Whole electrons as constraints: dinitrogen tetroxide (N₂O₄) as the N1–O1 bond stretches, (8e, 8o)

The model geometry is planar D2h, with these bond lengths in Å: N1–O1, N1–O2, N2–O3, N2–O4 1.18; N1–N2 1.71. Angle: O1–N1–N2 112°. From there N1–O1 is set to r = 1.18, 2, 2.4 and 2.9 Å, the pieces moving rigidly. At each point H is the Coulomb Hamiltonian of 8 electrons in the 8 active orbitals of a ¹A′ CASSCF/6-31G solution, with 19 inner orbitals (17 a′, 2 a″) kept full. This finite model is defined by its integrals in double precision, and its lower bounds say nothing about the continuum.

The active orbitals are rotated to diagonalize their Löwdin population on one side of the bond, A (O1), assigned to A if that exceeds ½, and made natural within each side. At 2.9 Å, A has orbitals 1 and 2 of these (Cs labels):
1 (a′): O1 2p
2 (a″): O1 2pπ
3 (a′): σ(N2–O4); O4 2p 55%, N2 2p 26%
4 (a″): mixed π; O4 2p 66%, N2 2p 20%
5 (a″): π*(N1–O2); N1 2p 62%, O2 2p 35%
6 (a′): mixed; N2 2p 23%, O3 2p 20%, O2 2p 19%
7 (a″): π*(N2–O3, N2–O4); N2 2p 45%, O4 2p 31%
8 (a′): σ*(N2–O4); O4 2p 34%, N2 2p 25%, N2 2s 20%

E(r) is H's lowest singlet eigenvalue, in millihartree (mEh) from −407.940 hartree, and the stretching energy is E(2.9 Å) − E(1.18 Å). Do the density-matrix lower bounds share out fractions of an electron, and what does it buy to forbid that?

Energy bounds are rounded outwards (lower ones down, upper ones up). The gaps and percentages that follow come from the printed numbers.

⟨H⟩ is linear in the one- and two-electron density matrices (the moments), so its minimum under conditions that every state obeys is a lower bound, here certified in interval arithmetic. The minimizing moments are called the optimum. With annihilators a, occupations n = a†a and their total N, ⟨B†B⟩ ≥ 0 for any linear combination B of monomials aa (D), a†a† (Q) or a†a (G). For aaa (T1) or a†aa (T2), the three-electron terms cancel in ⟨B†B + BB†⟩ ≥ 0. The moments are spin-invariant, and obey the sum rules ⟨X(N − 8)⟩ = ⟨XS_z⟩ = 0 for X = 1 or a†a.

A count K, meaning a sum of occupations with integer coefficients, has integer eigenvalues, so ⟨(K − j)(K − j − 1)⟩ ≥ 0 for every whole j. This cut is linear in the moments. It says that if ⟨K⟩ has the fractional part f, then K's variance is at least f(1 − f), where G only asks for 0.

Full CI gives a numerically exact trial state Ψ, and a stretching energy of 87.122 mEh. Each lower bound below is followed by its gap to the trial energy, as a share of that. N_A counts the active electrons on A, and is listed by its mean and variance (rounded and uncertified).
r | E ≤ | N_A in Ψ | E ≥ by DQG | its N_A | E ≥ by DQG+T1+T2 | its N_A
1.18 Å | −0.483 | 2.276, 0.576 | −6.52 (6.9%) | 2.274, 0.559 | −0.757 (0.31%) | 2.276, 0.575
2 Å | 91.808 | 2.032, 0.104 | 79.75 (14%) | 2.033, 0.103 | 90.569 (1.4%) | 2.036, 0.104
2.4 Å | 88.470 | 2.005, 0.017 | 79.95 (9.8%) | 2.006, 0.020 | 87.936 (0.61%) | 2.006, 0.017
2.9 Å | 86.639 | 2.001, 0.003 | 79.67 (8.0%) | 2.001, 0.004 | 86.202 (0.50%) | 2.001, 0.003
At 2.9 Å neither optimum clearly breaks the cut for N_A, but other counts can still be too sharp.

At 2.9 Å, Ψ has the leading weights |11221100⟩ 0.944, |11201120⟩ 0.031, |11111111⟩ 0.012, |11021102⟩ 0.0047 (digits are occupations), and the mean occupations 1.00, 1.00, 1.98, 1.92, 1.00, 1.00, 0.08, 0.02. The DQG optimum has 1.00, 1.00, 1.97, 1.90, 1.00, 1.00, 0.09, 0.03. A search over coefficients 0 and ±1 now adds, at first one at a time, cuts that are violated by over 0.001 (n with no arrow counts both spins). Each line describes the optimum under the cuts above it, only the first few are shown, and a sum marked ≈ was taken before rounding. From DQG, each line's cut is the best of up to six tried.

From DQG, where E ≥ 79.67:
K = n₁ + n₃ + n₆ + n₇↑ + n₈ − n₂ − n₅ has the mean 2.056 and the variance 0.015, below 0.056×0.944 = 0.053 (in Ψ, 2.040 and 0.041). Imposing ⟨(K − 2)(K − 3)⟩ ≥ 0 gives E ≥ 79.75, with 1.1% of the gap closed.
K = n₁ + n₄ + n₅ + n₇↓ has the mean 3.949 and the variance 0.026, below 0.949×0.051 = 0.048 (in Ψ, 3.960 and 0.042). Imposing ⟨(K − 3)(K − 4)⟩ ≥ 0 gives E ≥ 79.87, with 2.9% of the gap closed so far.
K = n₁ + n₃ + n₆ + n₇↑ + n₈ − n₂ has the mean 3.050 and the variance 0.031, below 0.050×0.950 = 0.048 (in Ψ, 3.040 and 0.040). Imposing ⟨(K − 3)(K − 4)⟩ ≥ 0 gives E ≥ 79.95, with 4.0% of the gap closed so far.
K = n₅↑ + n₇↑ − n₇↓ has the mean 0.499 and the variance 0.228, below 0.499×0.501 = 0.250 (in Ψ, 0.500 and 0.266). Imposing ⟨K(K − 1)⟩ ≥ 0 gives E ≥ 80.02, with 5.0% of the gap closed so far.

At 2 Å, the orbitals are 1 [O1 2pπ, a″], 2 [O1 2p, a′], 3 [σ(N2–O4), a′], 4 [mixed π, a″], 5 [mixed, a′], 6 [π*(N1–O2), a″], 7 [π*(N2–O3, N2–O4), a″] and 8 [σ*(N2–O4), a′], with the first 2 on A. Ψ has the leading weights |11221100⟩ 0.825, |12220100⟩ 0.045, |10222100⟩ 0.032, |11201120⟩ 0.029, and the mean occupations 1.03, 1.00, 1.97, 1.91, 1.01, 0.96, 0.08, 0.03. The DQG optimum has 1.05, 0.99, 1.97, 1.90, 1.05, 0.92, 0.10, 0.03.

From DQG, where E ≥ 79.75:
K = n₂ + n₃ + n₅ + n₇↑ + n₈ − n₁ − n₆ has the mean 2.114 and the variance 0.050, below 0.114×0.886 = 0.101 (in Ψ, 2.045 and 0.062). Imposing ⟨(K − 2)(K − 3)⟩ ≥ 0 gives E ≥ 79.81, with 0.5% of the gap closed.
K = n₃↓ + n₄↓ + n₇↓ + n₈↓ − n₂↓ − n₅↓ − n₆↓ has the mean 0.521 and the variance 0.212, below 0.521×0.479 = 0.250 (in Ψ, 0.516 and 0.255). Imposing ⟨K(K − 1)⟩ ≥ 0 gives E ≥ 80.09, with 2.8% of the gap closed so far.
K = n₁↑ + n₃↓ + n₄↓ + n₅↑ + n₆↑ + n₇↓ + n₈↓ − n₂↓ − n₅↓ has the mean 2.496 and the variance 0.232, below 0.496×0.504 = 0.250 (in Ψ, 2.500 and 0.257). Imposing ⟨(K − 2)(K − 3)⟩ ≥ 0 gives E ≥ 80.22, with 3.9% of the gap closed so far.
K = n₃↑ + n₄↑ + n₆ + n₈↑ has the mean 2.892 and the variance 0.075, below 0.892×0.108 = 0.096 (in Ψ, 2.921 and 0.085). Imposing ⟨(K − 2)(K − 3)⟩ ≥ 0 gives E ≥ 80.32, with 4.7% of the gap closed so far.

The lower bounds after up to 44 such cuts each (at most 12 a round), with the share of each gap that the cut for N_A alone closes, and that all of them close (– if the search found none violated by over 0.001 at the start, or there was no gap):
r | DQG and cuts | N_A alone | all cuts | DQG+T1+T2 and cuts | N_A alone | all cuts
1.18 Å | −6.52 (6.9%) | – | 0% | −0.757 (0.31%) | – | –
2 Å | 80.62 (13%) | – | 7.2% | 90.569 (1.4%) | – | –
2.4 Å | 80.32 (9.4%) | – | 4.3% | 87.936 (0.61%) | – | –
2.9 Å | 80.11 (7.5%) | – | 6.3% | 86.202 (0.50%) | – | –

At 2.9 Å, DQG with cuts (9.9 s, the whole search included) is still looser than DQG+T1+T2 without (4.3 s). In this orbital space the stretching energy is at least 79.67 − (−0.483) = 80.153 mEh by DQG, and at least 86.202 − (−0.483) = 86.685 by DQG+T1+T2.